Stark shift of pyrrole-3-thiol at 2 kV/cm

Treat pyrrole-3-thiol (SMILES Sc1cc[nH]c1), with the dihedral C(also bonded to H and N)–C–S–H near 0°, as a rigid rotor with principal axes a, b and c, ignoring nuclear spin and any torsion or inversion (whose tunnelling can average away a component of a real dipole). Its calculated dipole (B3LYP/def2-SVPD) is 2.59 D along the a axis and 1.72 D along the b axis. With no angular momentum about the field, a state is a function of the field's direction n = (x, y, z) in the frame (a, b, c). In GHz, with its rounded rotational constants, a coupling of 0.5034 per D·kV/cm and L = −i n×∇ on the unit sphere,

H = 8.79 L_x² + 2 L_y² + 1.63 L_z² − 2.61x − 1.73y.

Bound its lowest eigenvalue E, and how well 2 kV/cm orients the dipole. All claims are about this model, not about experiment.

Bounds, including derived ones and any figure marked "at least", are rounded outwards (lower ones down, upper ones up), and the field term's minimum is rounded down. Gaps and percentages come from the printed bounds.

The field term alone gives E ≥ −3.13130. To use the kinetic energy, take Barta's bound E ≥ min Hψ/ψ with ψ = exp(k·n). The linear part of this local energy is (3.63k_x − 2.61)x + (10.42k_y − 1.73)y, when k_z = 0, and the rest is −8.79(n×k)_x² − 2(n×k)_y² − 1.63(n×k)_z². Cancelling the linear part, with k ≈ (0.719, 0.166, 0), proves E ≥ −1.277. The better choice k = (0.53, 0.15, 0) has

Hψ/ψ ≈ −0.6861x − 0.167y − 0.0367x² + 0.2592xy − 0.4579y² − 0.7596z².

Add 0.76(x² + y² + z² − 1), which is zero, and complete the squares:

0.7233(x + 0.1792y − 0.4743)² + 0.2789(y − 0.07903)² + 0.000425z² − 0.9244.

Done in exact fractions, this gives E ≥ −0.925.

From above, k = (0.64, 0.16, 0) has |⟨n⟩| = coth 2|k| − 1/(2|k|) = 0.395967, with |k| = 0.659697, and energy (0.395967/0.659697)(1.815·0.64² + 5.21·0.16² − 2.61·0.64 − 1.73·0.16). Hence E ≤ −0.6424.

For a convergent ladder, keep the spherical harmonics up to J, and within the rest replace the field term by its minimum, about −3.13130. That lowers H and leaves only shell J + 1 coupled; higher shells lie above 1.63(J + 2)(J + 3) − 3.13130. At J = 0 the coupled levels solve E = −2.61²/[3(0.499 − E)] − 1.73²/[3(7.289 − E)], the rest of shell 1 lies at 7.659, and the bound is the least of all these.

J | lower | Ritz (upper) | gap/|E| | time
0 | −1.4 | 0 | 216% | 5 ms
1 | −0.655 | −0.624 | 4.8% | 4 ms
2 | −0.64678 | −0.64659 | 0.029% | 5 ms
3 | −0.64675725 | −0.64675686 | 6.0×10⁻⁵% | 6 ms
4 | −0.64675722 | −0.64675721 | 1.5×10⁻⁶% | 6 ms

So the exponentials miss E by 43% from below and 0.67% from above, and the ladder passes them at J = 1 and J = 2. Second-order perturbation theory, −(2.61²/3.63 + 1.73²/10.42)/3 = −0.7213, is too low by at least 0.074. Harmonic libration about the field, with quanta 3.195 and 5.050, gives half their sum less 3.13130, or 0.9912, too high by at least 1.6. Taken alone, the dipole along a gives [−0.56301, −0.56300] and the dipole along b gives [−0.095190, −0.095189]; their sum is too low by at least 0.011.

E is concave in the field, and its slope against the relative field is −√(2.61² + 1.73²)⟨cos⟩, for the angle between dipole and field. At 1.98 and 2.02 kV/cm it is at least −0.635043 and −0.658552, against at most −0.646757 midway. So (−0.635043 + 0.646757)/0.01 ≤ √(2.61² + 1.73²)⟨cos⟩ ≤ (−0.646757 + 0.658552)/0.01, and for pyrrole-3-thiol ⟨cos⟩ lies in [0.3740, 0.3767]. The last Ritz state has ⟨n⟩ = (0.386, 0.096, 0), uncertified, for a dipole along (0.834, 0.552, 0). The next eigenvalue of this H, 3.63 above E without a field, lies in [3.880768, 3.880769] by the last row's matrices, which is 4.52752 to 4.52753 above it.

Gaps and ratios use the printed bounds unless stated. Intermediate decimals and uncertified values are each rounded from full precision, but the libration estimate uses the printed ones. The comparisons with E use the table's best bounds, which are tighter than the worked exponentials'.